Raising a lower bound with many small moment matrices: one Si=N bond and one lone pair of the molecule CN=[SiH2] with its C–N–Si–H7 dihedral at 80°

The molecule CH₅NSi (SMILES CN=[SiH2]), turned about its N–Si bond so that the dihedral C–N–Si–H7 is 80° (from 0°). Bond lengths in Å: N–Si 1.60. We keep 6 electrons in 5 localized RHF/6-31G* orbitals, and freeze the other 26. Filled in the mean field: 1 = σ(N–Si), 2 = p(N), 3 = π(N–Si). Empty: 4 = π*(N–Si), 5 = σ*(N–Si).

Let a_p and b_p remove an up and a down electron from orbital p, and E_pq = a_p†a_q + b_p†b_q. Then H = Σ h_pq E_pq + ½ Σ (pq|rs) (E_pq E_rs − δ_qr E_ps) is defined by these rounded integrals, with h_pq = h_qp and (pq|rs) = (qp|rs) = (rs|pq). Any others are set to zero. That can drop small repulsion integrals. With that and the rounding, this H is only a model of the active space. Energies are in millihartree.
h11 = −3589, h22 = −2969, h33 = −2807, h44 = −2009, h55 = −2088, h12 = 168, h13 = 1, h14 = 54, h15 = −520, h23 = −5, h24 = 15, h25 = 41, h34 = −539, h35 = 8, h45 = 63
(11|11) = 713, (11|22) = 551, (11|33) = 523, (11|44) = 400, (11|55) = 521, (22|22) = 604, (22|33) = 487, (22|44) = 360, (22|55) = 426, (33|33) = 505, (33|44) = 378, (33|55) = 408, (44|44) = 368, (44|55) = 366, (55|55) = 446
(12|12) = 76, (13|13) = 78, (14|14) = 23, (15|15) = 106, (23|23) = 30, (24|24) = 12, (25|25) = 22, (34|34) = 103, (35|35) = 23, (45|45) = 30
(11|13) = −12, (11|14) = −20, (11|15) = 135, (11|23) = 11, (11|25) = −12, (11|34) = 107, (11|35) = 5, (11|45) = −26, (22|12) = −47, (22|13) = 4, (22|14) = −8, (22|15) = 114, (22|23) = −4, (22|24) = −6, (22|25) = −14, (22|34) = 125, (22|35) = −6, (22|45) = −28, (33|12) = −13, (33|13) = 10, (33|14) = 8, (33|15) = 88, (33|24) = −6, (33|25) = −5, (33|34) = 113, (33|35) = 6, (33|45) = −27, (44|12) = −8, (44|13) = −12, (44|14) = −3, (44|15) = 30, (44|25) = −6, (44|34) = 21, (44|35) = 6, (44|45) = −10, (55|12) = −9, (55|13) = −14, (55|14) = −17, (55|15) = 67, (55|23) = 6, (55|25) = −11, (55|34) = 45, (55|35) = 3, (55|45) = −10
(12|13) = 6, (12|14) = 2, (12|15) = −5, (12|23) = 8, (12|25) = 16, (12|34) = −8, (12|35) = 3, (13|14) = 24, (13|15) = 10, (13|23) = −12, (13|24) = −10, (13|25) = 4, (13|34) = 33, (13|35) = 3, (13|45) = 31, (14|15) = −6, (14|23) = −7, (14|24) = −4, (14|34) = 3, (14|35) = 16, (14|45) = 5, (15|23) = 3, (15|24) = −3, (15|25) = −2, (15|34) = 72, (15|35) = −8, (15|45) = −18, (23|24) = 14, (23|25) = 2, (23|34) = −5, (23|45) = −5, (24|25) = −3, (24|34) = −8, (24|45) = −3, (34|35) = −14, (34|45) = −8

E₀ is the lowest energy of this finite-basis H for 6 electrons with total spin 0. ⟨H⟩ is linear in the moments γ_pq = ⟨E_pq⟩ and Γ(pq|rs) = ⟨E_pq E_rs⟩ − δ_qr γ_ps, the spin-free one- and two-electron reduced density matrices (RDMs). As H is real, we can take the state to be real, with γ_pq = γ_qp and Γ(pq|rs) = Γ(rs|pq) = Γ(qp|sr). Minimizing ⟨H⟩ over all values of the moments that meet a chosen set of necessary conditions is a semidefinite program, and gives a lower bound (the variational 2-RDM method, or bootstrap).

Our operators are the excitations E_pq, the triplet excitations M_pq = √6 b_p†a_q, the singlet pairs S_pq = b_q a_p + b_p a_q, the triplet pairs T_pq = √6 a_q a_p, the hole pairs S† and T†, and c_p = √2 a_p and c†. The square roots only clear fractions. Averaging a state over all directions of its spin leaves γ and Γ unchanged, so we always do so, for trial states too. Then γ and Γ determine the averages of our operators' products. Normal ordering gives
⟨S_pq†S_rs⟩ = Γ(pr|qs) + Γ(ps|qr)
⟨T_pq†T_rs⟩ = Γ(pr|qs) − Γ(ps|qr)
For holes, add 2δ_pq w_rs + 2δ_rs w_pq − δ_ps w_rq − δ_rq w_ps to each Γ(pq|rs), where w = δ − γ.

The N-representability conditions that we impose are:
- Sum rules, two for the number of electrons and one for the total spin: Σ γ_pp = 6, Σ_r Γ(pq|rr) = 5γ_pq and Σ_r Γ(pr|rq) = −γ_pq.
- Box bounds: 0 ≤ γ_pp ≤ 2, 0 ≤ Γ(pp|qq) ≤ 4, and any other γ is within ±1 and Γ within ±2.
- ⟨A†A⟩ ≥ 0 for each single operator A above.
- The square O†O has ⟨O†O⟩ ≥ 0 for every real combination O of the operators in a chosen basis, so that their moment matrix ⟨A†B⟩ is positive semidefinite. It has a block for each type of operator, and the constant 1 counts as type E. Complete blocks give the P (S, T), Q (S†, T†) and G (E, M) conditions.

This H is small enough to diagonalize, so we do that first. To make a trial state, we take the main kets of the exact lowest state, and optimize and round their amplitudes. This trial state, which we don't normalize, gives an upper bound. In its kets, pq creates the singlet pair a_p†b_q† + a_q†b_p†, and pp creates a_p†b_p†.
ψ = 500|11 22 33⟩ − 84|11 22 44⟩ − 26|11 22 34⟩ − 24|22 33 55⟩ − 15|15 22 34⟩ − 9|11 22 35⟩ + 9|13 22 45⟩ − 8|11 22 55⟩ − 8|11 33 55⟩ − 6|14 22 33⟩ − 6|15 22 44⟩ − 5|11 23 44⟩ − 5|11 33 44⟩ − 5|22 33 44⟩ + 5|22 44 55⟩ + 3|11 22 45⟩ − 2|11 25 34⟩ + |12 33 55⟩ − |13 22 55⟩ + |14 22 55⟩ − |22 34 55⟩ + |22 35 44⟩
Its energy is U ≈ −11066.934, and its correlation energy, counted from its first ket, is 35. The orbitals hold 1.99, 2.00, 1.93, 0.07 and 0.01 electrons. By the gap we mean U minus the lower bound, and by a gain or loss a rise or fall of the lower bound. We also solve with complete blocks beforehand, and use that bound and E₀ to judge our progress and decide when to stop.

We start with these operators in the basis:
Complete blocks: E, M, S, T
The bound is then −11071.43.

Small matrices are cheaper than large ones, so instead of enlarging that basis we now choose small sets of operators of one type, and require each set's own moment matrix to be positive semidefinite. Sets may overlap. A step can start a new set, extend one, or merge two, and its cost is the number of new entries below the diagonal. At each step we look for moves that would rule out the current minimizer, and shortlist them by cheap estimates that use ψ. We try each candidate by solving again, and keep the one that gains most for its cost. Those that we show or work through are picked afterwards: the best of each sort of move, and a random sample of the others. Choices are made before rounding, and ties or very near ties are broken arbitrarily. Gains, losses and computed bounds follow from the rounded gaps, so a very small gain or loss shows as zero. Moments, matrix entries, weights and other diagnostics are each rounded from unrounded values, so they can disagree in the last digits, or show as zero when small. Numbers are computed in floating point unless they are called proved. Proved bounds are rounded outwards, and the windows between them come from the printed numbers, as do percentages. By the minimizer we mean the optimal moments, taken near their analytic centre if they aren't unique.

The dual solution is a certificate: it writes ⟨H⟩ as the bound plus nonnegative terms, such as weighted squares. A term's slack is its value in ψ, so the slacks add up to the gap and show where the bound, or ψ, falls short. In a tight certificate, an operator's square can therefore have a large weight only if the operator nearly annihilates ψ. A certificate's split into squares isn't unique, so squares that we quote in different places can come from different splits.

Step 1. The gap is 4.50. We try 18 candidates, and show 5.
Slack in each block or other part of the certificate, leaving out any that rounds to zero: single operators 0.25, E 1.94, M 1.71, S 0.60.
The minimizer has Γ(23|23) = −0.022 (0.004 in ψ; coefficient 30 in ⟨H⟩, counting every term with this moment), Γ(24|24) = −0.08 (−0.02 in ψ; coefficient 12 in ⟨H⟩), Γ(22|22) = 1.982 (1.999 in ψ), γ22 = 1.989, γ33 = 1.921, γ44 = 0.08, Γ(33|33) = 1.902, Γ(34|34) = −0.34 and Γ(44|44) = 0.07. For O = S22† + S33† + 0.2 S44†,
⟨O†O⟩ = [4 − 4γ22 + 2Γ(22|22)] + [4 − 4γ33 + 2Γ(33|33)] + 0.04[4 − 4γ44 + 2Γ(44|44)] + 4Γ(23|23) + 0.8Γ(24|24) + 0.8Γ(34|34) = 0.008 + 0.120 + 0.153 − 0.088 − 0.064 − 0.272 = −0.143, against 0.007 in ψ.
candidate | a violated O | ⟨O†O⟩ | in ψ | cost | gain
start {S11†, S33†, S44†} | S33† + 0.9 S11† + 0.2 S44† | −0.061 | 0.017 | 3 | 0.44
start {S22†, S33†} | S22† + 0.3 S33† | −0.0095 | 0.016 | 1 | 0.13
start {S22†, S33†, S34†} | S22† + 0.8 S34† + 0.5 S33† | −0.066 | 0.019 | 3 | 0.61
start {S22†, S33†, S44†} | S22† + S33† + 0.2 S44† | −0.14 | 0.007 | 3 | 0.89
start {T15†, T45†} | T15† − 0.02 T45† | −0.0017 | 0.0029 | 1 | 0.09
We start {S22†, S33†, S44†}.

Step 2. The gap is 3.61. We try 18 candidates, and show 5.
The off-diagonal moments that lower the minimizer's energy most, relative to ψ, are Γ(15|15) = −0.126 (−0.095 in ψ; coefficient 106 in ⟨H⟩), Γ(22|34) = −0.172 (−0.162 in ψ; coefficient 250 in ⟨H⟩) and Γ(11|34) = −0.175 (−0.164 in ψ; coefficient 214 in ⟨H⟩).
The minimizer has Γ(12|12) = −0.006 (0.002 in ψ; coefficient 76 in ⟨H⟩) and Γ(25|25) = −0.09 (−0.03 in ψ; coefficient 22 in ⟨H⟩). For A = S11†, B = S22† and C = S55†,
⟨A†A⟩ = 4 − 4γ11 + 2Γ(11|11) = 0.011
⟨A†B⟩ = 2Γ(12|12) = −0.011, ⟨B†B⟩ = 4 − 4γ22 + 2Γ(22|22) = 0.007
⟨A†C⟩ = 2Γ(15|15) = −0.25, ⟨B†C⟩ = 2Γ(25|25) = −0.17, ⟨C†C⟩ = 4 − 4γ55 + 2Γ(55|55) = 3.95
So O = A + 0.9B + 0.1C has ⟨O†O⟩ = −0.044, against 0.0074 in ψ.
candidate | a violated O | ⟨O†O⟩ | in ψ | cost | gain
add S11† to {S22†, S33†, S44†} | S33† + 0.9 S11† + 0.2 S44† | −0.037 | 0.017 | 3 | 0.45
start {S11†, S22†, S34†} | S22† + 0.7 S11† + 0.7 S34† | −0.032 | 0.018 | 3 | 0.18
start {S11†, S22†, S55†} | S11† + 0.9 S22† + 0.1 S55† | −0.044 | 0.0074 | 3 | 0.72
start {T13†, T15†} | T15† − 0.3 T13† | −0.0013 | 0.0025 | 1 | 0.08
start {T15†, T25†} | T15† − 0.5 T25† | −0.0017 | 0.0036 | 1 | 0.04
We start {S11†, S22†, S55†}.

Step 3. The gap is 2.885. We try 18 candidates, and show 6.
Slack by part: single operators 0.27, E 1.44, M 0.77, S 0.22, S† 0.19.
Terms with most slack, taking at most one from each block: the square of E45 + 0.62 E13 + 0.48 E14 + 0.47 E31 + … with weight 126 has 0.6; the square of T15† with weight 82 has 0.27.
The minimizer has γ55 = 0.017 (0.013 in ψ). For A = T15† and B = T45†,
⟨A†A⟩ = 6 − 3γ11 − 3γ55 + Γ(11|55) − Γ(15|51) = 0
⟨A†B⟩ = −3γ14 + Γ(14|55) − Γ(15|54) = 0.099, ⟨B†B⟩ = 6 − 3γ44 − 3γ55 + Γ(44|55) − Γ(45|54) = 5.74
So O = A − 0.02B has ⟨O†O⟩ = −0.0017, against 0.0029 in ψ.
candidate | a violated O | ⟨O†O⟩ | in ψ | cost | gain
merge {S22†, S33†, S44†} and {S11†, S22†, S55†} | S11† + 0.9 S33† + 0.2 S44† + 0.1 S55† | −0.053 | 0.013 | 4 | 0.799
add S34† to {S11†, S22†, S55†} | S22† + 0.7 S34† | −0.013 | 0.010 | 3 | 0.287
start {S11†, S33†, S44†} | S33† + 0.9 S11† + 0.2 S44† | −0.030 | 0.017 | 3 | 0.097
start {S13†, S22†, S34†} | S22† + 0.7 S34† + 0.4 S13† | −0.018 | 0.010 | 3 | 0.088
start {S22†, S34†} | S22† + 0.7 S34† | −0.013 | 0.010 | 1 | 0.060
start {T15†, T45†} | T15† − 0.02 T45† | −0.0017 | 0.0029 | 1 | 0.109
We merge {S22†, S33†, S44†} and {S11†, S22†, S55†}.

Step 4. The gap is 2.086. We try 18 candidates, and show 8.
Slack by part: single operators 0.20, E 1.10, M 0.58, S 0.12, S† 0.09.
Terms with most slack: the square of E15 + 0.83 E34 + 0.28 E45 + 0.25 E13 + … with weight 138 has 0.35; the square of T15† with weight 60 has 0.20; the square of M55 + M11 + 0.91 M14 + 0.51 M34 + … with weight 21 has 0.17.
The minimizer has γ55 = 0.0159 (0.0134 in ψ). For A = T15† and B = T25†,
⟨A†A⟩ = 6 − 3γ11 − 3γ55 + Γ(11|55) − Γ(15|51) = 0
⟨A†B⟩ = −3γ12 + Γ(12|55) − Γ(15|52) = 0.00137, ⟨B†B⟩ = 6 − 3γ22 − 3γ55 + Γ(22|55) − Γ(25|52) = 0.0046
So O = A − 0.3B has ⟨O†O⟩ = −0.00041, against 0.0034 in ψ.
candidate | a violated O | ⟨O†O⟩ | in ψ | cost | gain
add S12† to {S11†, S22†, S33†, S44†, S55†} | S12† − 0.8 S33† − 0.14 S44† | −0.012 | 0.0016 | 5 | 0.109
add S34† to {S11†, S22†, S33†, S44†, S55†} | S22† + 0.6 S34† | −0.010 | 0.0074 | 5 | 0.191
add S45† to {S11†, S22†, S33†, S44†, S55†} | S11† + 0.9 S22† + 0.6 S33† + 0.12 S44† + 0.09 S55† − 0.03 S45† | −0.0011 | 0.0032 | 5 | 0.026
start {S22†, S33†, S34†} | S22† + 0.8 S34† + 0.2 S33† | −0.017 | 0.0088 | 3 | 0.049
start {T12†, T23†} | T23† + 0.4 T12† | −0.00079 | 0.000092 | 1 | 0.007
start {T15†, T25†} | T15† − 0.3 T25† | −0.00041 | 0.0034 | 1 | 0.011
start {T15†, T34†} | T15† + 0.7 T34† | −0.0060 | 0.00042 | 1 | 0.341
start {T15†, T35†} | T15† − 0.03 T35† | −0.00018 | 0.0033 | 1 | 0.009
We start {T15†, T34†}.

Step 5. The gap is 1.745. We try 18 candidates, and show 5.
Off the diagonal, the energy is lowered most by Γ(15|15) = −0.108 (−0.095 in ψ; coefficient 106 in ⟨H⟩), Γ(34|34) = −0.332 (−0.322 in ψ; coefficient 103 in ⟨H⟩), Γ(15|22) = 0.019 (0.023 in ψ; coefficient 228 in ⟨H⟩) and Γ(15|34) = −0.155 (−0.148 in ψ; coefficient 144 in ⟨H⟩).
The minimizer has Γ(14|24) = 0.016 (0.000 in ψ; coefficient −8 in ⟨H⟩) and Γ(13|23) = 0.0027 (0.0001 in ψ; coefficient −24 in ⟨H⟩). For A = S12†, B = S33† and C = S44†,
⟨A†A⟩ = 2 − γ11 − γ22 + Γ(11|22) + Γ(12|21) = 0.001
⟨A†B⟩ = 2Γ(13|23) = 0.005, ⟨B†B⟩ = 4 − 4γ33 + 2Γ(33|33) = 0.123
⟨A†C⟩ = 2Γ(14|24) = 0.032, ⟨B†C⟩ = 2Γ(34|34) = −0.664, ⟨C†C⟩ = 4 − 4γ44 + 2Γ(44|44) = 3.82
So O = A − 0.7B − 0.13C has ⟨O†O⟩ = −0.010, against 0.0017 in ψ.
candidate | a violated O | ⟨O†O⟩ | in ψ | cost | gain
add S12† to {S11†, S22†, S33†, S44†, S55†} | S12† − 0.7 S33† − 0.13 S44† | −0.010 | 0.0017 | 5 | 0.094
add S34† to {S11†, S22†, S33†, S44†, S55†} | S22† + 0.6 S34† | −0.010 | 0.0074 | 5 | 0.290
start {S22†, S33†, S34†} | S22† + 0.8 S34† + 0.2 S33† | −0.017 | 0.0088 | 3 | 0.056
start {S22†, S34†} | S22† + 0.6 S34† | −0.010 | 0.0074 | 1 | 0.050
start {T12†, T13†, T23†} | T23† + 0.4 T12† + 0.2 T13† | −0.0015 | 0.00063 | 3 | 0.023
We add S34† to {S11†, S22†, S33†, S44†, S55†}.

Step 6. The gap is 1.455. We try 18 candidates, and show 8.
Slack by part: E 0.88, M 0.38, S 0.07, S† 0.06, T† 0.07.
Terms with most slack: the square of E15 + 0.78 E34 − 0.27 E44 + 0.28 + … with weight 188 has 0.32; the square of M11 + 0.93 M55 + 0.63 M14 + 0.52 M34 + … with weight 27 has 0.15; the square of T15† + 0.53 T34† with weight 106 has 0.07.
candidate | a violated O | ⟨O†O⟩ | in ψ | cost | gain
add S12† to {S11†, S22†, S33†, S34†, S44†, S55†} | S12† − 0.7 S33† − 0.13 S44† | −0.010 | 0.0017 | 6 | 0.093
add T14† to {T15†, T34†} | T15† + 0.6 T34† + 0.2 T14† | −0.00080 | 0.0011 | 2 | 0.041
add T23† to {T15†, T34†} | T23† − 0.9 T15† − 0.5 T34† | −0.0021 | 0.00047 | 2 | 0.006
add T35† to {T15†, T34†} | T15† + 0.5 T34† − 0.06 T35† | −0.00068 | 0.00093 | 2 | 0.038
add T45† to {T15†, T34†} | T15† + 0.4 T34† − 0.01 T45† | −0.00052 | 0.0011 | 2 | 0.020
start {S12†, S22†} | S12† − 0.5 S22† | −0.0011 | 0.00023 | 1 | 0.008
start {S12†, S34†} | S12† − 0.3 S34† | −0.0018 | 0.0021 | 1 | 0.010
start {T12†, T23†} | T23† + 0.4 T12† | −0.0011 | 0.00009 | 1 | 0.013
We add T14† to {T15†, T34†}.

Step 7. The gap is 1.414. We try 18 candidates, and show 5.
candidate | a violated O | ⟨O†O⟩ | in ψ | cost | gain
add S12† to {S11†, S22†, S33†, S34†, S44†, S55†} | S12† − 0.7 S33† − 0.13 S44† | −0.011 | 0.0017 | 6 | 0.098
start {S12†, S33†, S44†} | S12† − 0.7 S33† − 0.13 S44† | −0.011 | 0.0017 | 3 | 0.040
start {S13†, S23†, S45†} | S13† + 0.5 S23† + 0.07 S45† | −0.0019 | 0.00065 | 3 | 0.008
start {S13†, S45†} | S13† + 0.07 S45† | −0.00075 | 0.00058 | 1 | 0.003
start {T13†, T23†, T45†} | T23† + 0.6 T13† − 0.02 T45† | −0.0017 | 0.00061 | 3 | 0.009
We add S12† to {S11†, S22†, S33†, S34†, S44†, S55†}.

We stop here, because the gap meets our target of 1.371. We did try 18 more candidates, which would have gained up to 0.057, but we leave them out. We end with 2 sets and 24 entries, for which the bound is −11068.250 and the gap is 1.316:
set | loss if removed
S11†, S12†, S22†, S33†, S34†, S44†, S55† | 2.96
T14†, T15†, T34† | 0.458

Completing every block, which gives all of P, Q and G, would leave a gap of 1.000. Adding the T1 and T2 conditions as well, ⟨O†O + OO†⟩ ≥ 0 for every cubic O, would leave 0.108.

The sum-of-squares certificate for the conditions that we chose, rounded to rational numbers and verified in exact arithmetic, proves E₀ ≥ −11068.251. These are some of its main squares:
weight | operator | slack
416 | E15 + 0.22 E34 − 0.13 E44 − 0.16 + … | 0.21
112 | E34 − 0.35 E55 − 0.27 E35 + 0.69 + … | 0.20
91 | E13 + 0.45 E54 − 0.29 E23 + 0.35 + … | 0.09
61 | S11† + 0.47 S22† + 0.41 S33† + 0.19 S34† + … | 0.05
42 | M15 + 0.56 M34 + 0.53 M55 + 0.41 M44 + … | 0.04
17 | M34 + 0.96 M14 − 0.59 M33 + 0.34 M55 + … | 0.10
Since E15 puts an electron into the nearly full σ(N–Si), it nearly annihilates ψ, and its square averages to only 0.017 there.
Since E34 takes an electron from the nearly empty π*(N–Si), it nearly annihilates ψ, and its square averages to only 0.077 there.

With the trial state, we have proved −11068.251 ≤ E₀ ≤ −11066.934, a window of 1.317, or 3.8% of ψ's correlation energy. Our earlier diagonalization gave E₀ ≈ −11067.040, so the lower bound is off by 1.211 and the upper by 0.106.